A waveguide of width 2 with two bulges

x | 0 | 6 | 8 | 12 | 14 | 16 | 19 | 21 | 24
ceiling | 2 | 4 | 4 | 5 | 4 | 3 | 1 | 3 | 2
floor | 0 | 1 | 2 | 2 | 0 | 1 | 0 | 1 | 0

Two hard walls run straight between these heights, and level beyond them. Bound the eigenvalues λₙ of −∇² below the continuum.

Bounds are rounded outwards (lower ones down, upper ones up), and all levels with the potential V are rounded down. Gaps and percentages come from the printed numbers.

The continuum's edge is π²/4 = 2.467401. A cross-section of width w costs at least V = π²/w², so the lowest level of −f″ + Vf is a lower bound. Trial states f(x) times the local transverse ground state instead see W = V + (π²(a² + ab + b²)/3 + (a − b)²/4)/w², where a and b are the floor's and ceiling's slopes. So every level of −f″ + Wf is an upper bound (Born–Huang).

x | w | a, b | Ww²
0 to 6 | 2 to 3 | 1/6, 1/3 | 115π²/108 + 1/144 = 10.52
6 to 8 | 3 to 2 | 1/2, 0 | 13π²/12 + 1/16 = 10.75
8 to 12 | 2 to 3 | 0, 1/4 | 49π²/48 + 1/64 = 10.09
12 to 14 | 3 to 4 | −1, −1/2 | 19π²/12 + 1/16 = 15.69
14 to 16 | 4 to 2 | 1/2, −1/2 | 13π²/12 + 1/4 = 10.94
16 to 19 | 2 to 1 | −1/3, −2/3 | 34π²/27 + 1/36 = 12.46
19 to 21 | 1 to 2 | 1/2, 1 | 19π²/12 + 1/16 = 15.69
21 to 24 | 2 | −1/3, −1/3 | 10π²/9 = 10.97

At the energy edge − κ², the solution that decays on the left starts with f′/f = κ. By Sturm, a level lies lower exactly if f has a node or ends with f′/f < −κ. In unit steps, integrate with each step's least V at κ = 1.3, and with its largest W at κ = 0.9. The integration carries unrounded values.

to x | w there | least V | f′/f | largest W | f′/f
1 | 13/6 | 2.102 | 1.165 | 2.629 | 0.973
2 | 7/3 | 1.813 | 1.036 | 2.240 | 0.805
3 | 5/2 | 1.579 | 0.917 | 1.932 | 0.608
4 | 8/3 | 1.388 | 0.808 | 1.683 | 0.395
5 | 17/6 | 1.229 | 0.705 | 1.479 | 0.144
6 | 3 | 1.097 | 0.607 | 1.310 | −0.215
7 | 5/2 | 1.097 | 0.578 | 1.721 | −0.194
8 | 2 | 1.579 | 0.833 | 2.689 | 0.687
9 | 9/4 | 1.950 | 1.051 | 2.523 | 0.888
10 | 5/2 | 1.579 | 0.920 | 1.993 | 0.661
11 | 11/4 | 1.305 | 0.767 | 1.615 | 0.370
12 | 3 | 1.097 | 0.623 | 1.334 | 0.005
13 | 7/2 | 0.806 | 0.403 | 1.743 | 0.088
14 | 4 | 0.617 | 0.163 | 1.281 | −0.313
15 | 3 | 0.617 | −0.005 | 1.216 | −1.321
16 | 2 | 1.097 | 0.285 | 2.736 | −45.6
17 | 5/3 | 2.467 | 1.182 | 4.484 | node
18 | 4/3 | 3.553 | 1.646 | 7.007 | –
19 | 1 | 5.552 | 2.177 | 12.456 | –
20 | 3/2 | 4.386 | 1.906 | 15.689 | –
21 | 2 | 2.467 | 1.337 | 6.973 | –
22 | 2 | 2.467 | 1.303 | 2.742 | –
23 | 2 | 2.467 | 1.300 | 2.742 | –
24 | 2 | 2.467 | 1.300 | 2.742 | –

The first ends above −1.3 with no node, so no level is below 0.7774. The second has a node, so λ₁ ≤ 1.658. These and finer steps give these levels, where with V only the first is a bound:

step | levels with V | with W
1 | 0.9593, 1.375, 1.582, 1.875, 2.159, 2.4225 | 1.645, 1.742, 2.125, 2.360
1/4 | 1.054, 1.460, 1.709, 2.002, 2.310 | 1.442, 1.622, 1.917, 2.210
1/32 | 1.088, 1.487, 1.751, 2.040, 2.359 | 1.391, 1.591, 1.869, 2.169

Cutting off a lead 1.5 widths down with a Robin wall of coefficient κ leaves a tail that costs at least its threshold minus κ². So λₙ is at least the smaller of that and the cut region's n-th level, which finite elements bound by Lehmann–Goerisch. The same functions, with tails that decay at the rate κ, give upper bounds. Binding is the edge minus the upper bound.

n | κ | lower | upper | binding/edge | gap/binding
1 | 1.075 | 1.31037 | 1.31038 | 46.9% | 0.00086%
2 | 0.9412 | 1.58122 | 1.58123 | 35.9% | 0.0011%
3 | 0.8303 | 1.77776 | 1.77777 | 27.9% | 0.0015%
4 | 0.583 | 2.12733 | 2.12734 | 13.8% | 0.0029%
5 | 0.2244 | 2.41699 | 2.41701 | 2.04% | 0.040%

Neumann cuts at x = 0 and 24 leave level 6 at or above 2.642, so exactly five levels lie below the edge. Of the binding energies of the first five, in steps of 1/32, V gives 119%, 111%, 104%, 126% and 215%, and W gives 93%, 99%, 87%, 88% and nothing.